The transverse-field Ising model on a polyhedron of 12 triangles and 2 quadrilaterals, at Γ = 4

With Pauli matrices on 10 sites, H = C − Γ Σ Xᵢ and C = Σ J ZᵢZⱼ over 22 bonds:
J = 2 on 2–4, 2–6, 4–8, 6–8
J = 1 on 1–6, 3–4, 4–9, 6–7
J = −1 on 1–2, 1–10, 2–3, 2–5, 3–10, 4–5, 4–10, 5–6, 5–8, 6–10, 7–8, 7–10, 8–9, 9–10
Bound the lowest energy E₀.

Bounds are rounded outwards (lower ones down, upper ones up), and the values g(b) are rounded down before they are summed. Errors come from the printed bounds.

C is least, −18, in 4 configurations, such as {4,6} down, which frustrates 4–5, 4–10, 5–6, 6–10. So −18 − 10×4 = −58 ≤ E₀ ≤ −40, the energy with every X = 1. Give each site half of its bonds' energy, of size at most ½Σ|J|. Xᵢ anticommutes with that, so E₀ ≥ −4×√(4² + 1.5²) − √(4² + 2²) − √(4² + 3²) − 2×√(4² + 3.5²) − 2×√(4² + 4²) ≥ −48.504.

No off-diagonal element is positive, so E₀ ≥ min Hψ/ψ over configurations, for any ψ > 0 (Barta). Take ψ = r^(C/2) with r = 0.8926. If flipping site i raises C by 2bᵢ, then Hψ/ψ = Σ g(bᵢ) with g(b) = −b/2 − 4×0.8926ᵇ, which is at least −5.612 at b = 8, −5.306 at 7, −5.024 at 6, −4.767 at 5, −4.54 at 4, −4.345 at 3, −4.187 at 2, −4.071 at 1, −4 at 0, −3.982 at −1, −4.021 at −2, −4.125 at −3, −4.302 at −4, −4.56 at −5, −4.909 at −6, −5.361 at −7, −5.927 at −8. The worst configuration at each value of C:
C | configurations | down spins of the worst | Hψ/ψ
−18 | 4 | {4,6} | 2g(7) + 2g(4) + 4g(3) + g(2) + g(0) ≥ −45.259
−14 | 4 | {1,2,3,7,8,9} | 2g(8) + 2g(5) + 4g(1) + g(0) + g(−2) ≥ −45.063
−12 | 32 | {1,4,6} | g(7) + g(5) + g(4) + 3g(3) + g(2) + 2g(0) + g(−3) ≥ −43.96
−10 | 28 | {1,2,3,8} | 2g(6) + g(5) + g(2) + 3g(1) + g(0) + 2g(−1) ≥ −43.179
−8 | 32 | {2,4,5,6} | g(5) + 2g(3) + 4g(2) + 2g(1) + g(−5) ≥ −42.907
−6 | 80 | {4,5} | g(6) + g(4) + 2g(3) + 4g(1) + g(−2) + g(−6) ≥ −43.468
−4 | 116 | {2,4,6} | g(7) + 2g(3) + g(2) + 2g(1) + 2g(0) + g(−2) + g(−7) ≥ −43.707
−2 | 146 | {1…5,7,8,9} | g(6) + 2g(3) + g(2) + 2g(1) + 2g(−1) + g(−4) + g(−6) ≥ −43.218
0 | 152 | {1,2,3,5,7,9} | g(7) + 2g(2) + 2g(1) + 2g(−1) + 2g(−2) + g(−7) ≥ −43.189
2 | 142 | {1,2,3,4,7,8,9} | g(8) + 4g(1) + 2g(−1) + g(−2) + g(−4) + g(−8) ≥ −44.11
4 | 120 | {1,2,3,6,7,8} | g(6) + 2g(1) + 4g(−1) + 2g(−2) + g(−8) ≥ −43.063
6 | 64 | {5} | g(6) + 4g(1) + 2g(−3) + g(−4) + 2g(−6) ≥ −43.678
8 | 32 | {1,5} | g(4) + 3g(1) + g(−1) + g(−3) + 2g(−4) + g(−5) + g(−6) ≥ −42.933
10 | 28 | {2,4,6,8} | g(2) + 4g(1) + 3g(−4) + 2g(−7) ≥ −44.099
12 | 20 | {1,2,4,6,8} | 3g(1) + g(0) + g(−1) + 2g(−4) + g(−5) + g(−6) + g(−7) ≥ −43.629
14 | 14 | {1,2,4,6,7,8} | 2g(1) + 2g(−1) + g(−2) + 2g(−4) + 2g(−5) + g(−8) ≥ −43.778
16 | 8 | {1,2,3,4,6,7,8} | g(1) + 3g(−1) + g(−3) + 2g(−4) + g(−5) + g(−6) + g(−8) ≥ −44.142
18 | 2 | {1,2,3,4,6,7,8,9} | 4g(−1) + 2g(−3) + g(−4) + g(−6) + 2g(−8) ≥ −45.243
So Barta's bound is E₀ ≥ −45.259.

The eigenvector certifies −42.25338 ≤ E₀ ≤ −42.25337. It has mean X ≈ 0.93, and weight ≈ 0.044 on the 4 minima of C. Optimized Barta and Rayleigh bounds, with sizes counted after symmetry, and errors from that upper end relative to the 2.25337 that it gains below −40:
  log ψ ∝ C (1 parameter): −45.252 (133%) and −42.164 (4.0%)
  a weight per bond (7 parameters): −43.850 (71%) and −42.188 (2.9%)
  + ZᵢZⱼ at distance 2 (17 parameters): −42.554 (13%) and −42.2517 (0.074%)
  + any function of each bᵢ (35 parameters): −42.351 (4.3%) and −42.25308 (0.013%)
Minimizing ⟨H⟩ subject only to ⟨O†O⟩ ≥ 0 needs no enumeration. It gives −42.411 (7.0%; 56 moments) with O spanned by 1 and single Paulis, −42.411 (7.0%; 140 moments) with bond ZZ too and −42.2563 (0.13%; 975 moments, 0.8 s) with all bond strings.

The two simple lower bounds at other fields, each retuned, with wC shared out among the sites and the rest bounded by C's minimum:
Γ | w | anticommutation ≥ | r | Barta ≥ | E₀ ≤
0.25 | 0.1 | −19.89 | 0.61 | −18.66 | −18.33
1 | 0.35 | −25.50 | 0.746 | −22.10 | −20.31
3 | 1 | −40.49 | 0.8658 | −36.60 | −33.20
10 | 1 | −103.82 | 0.9523 | −102.32 | −100.84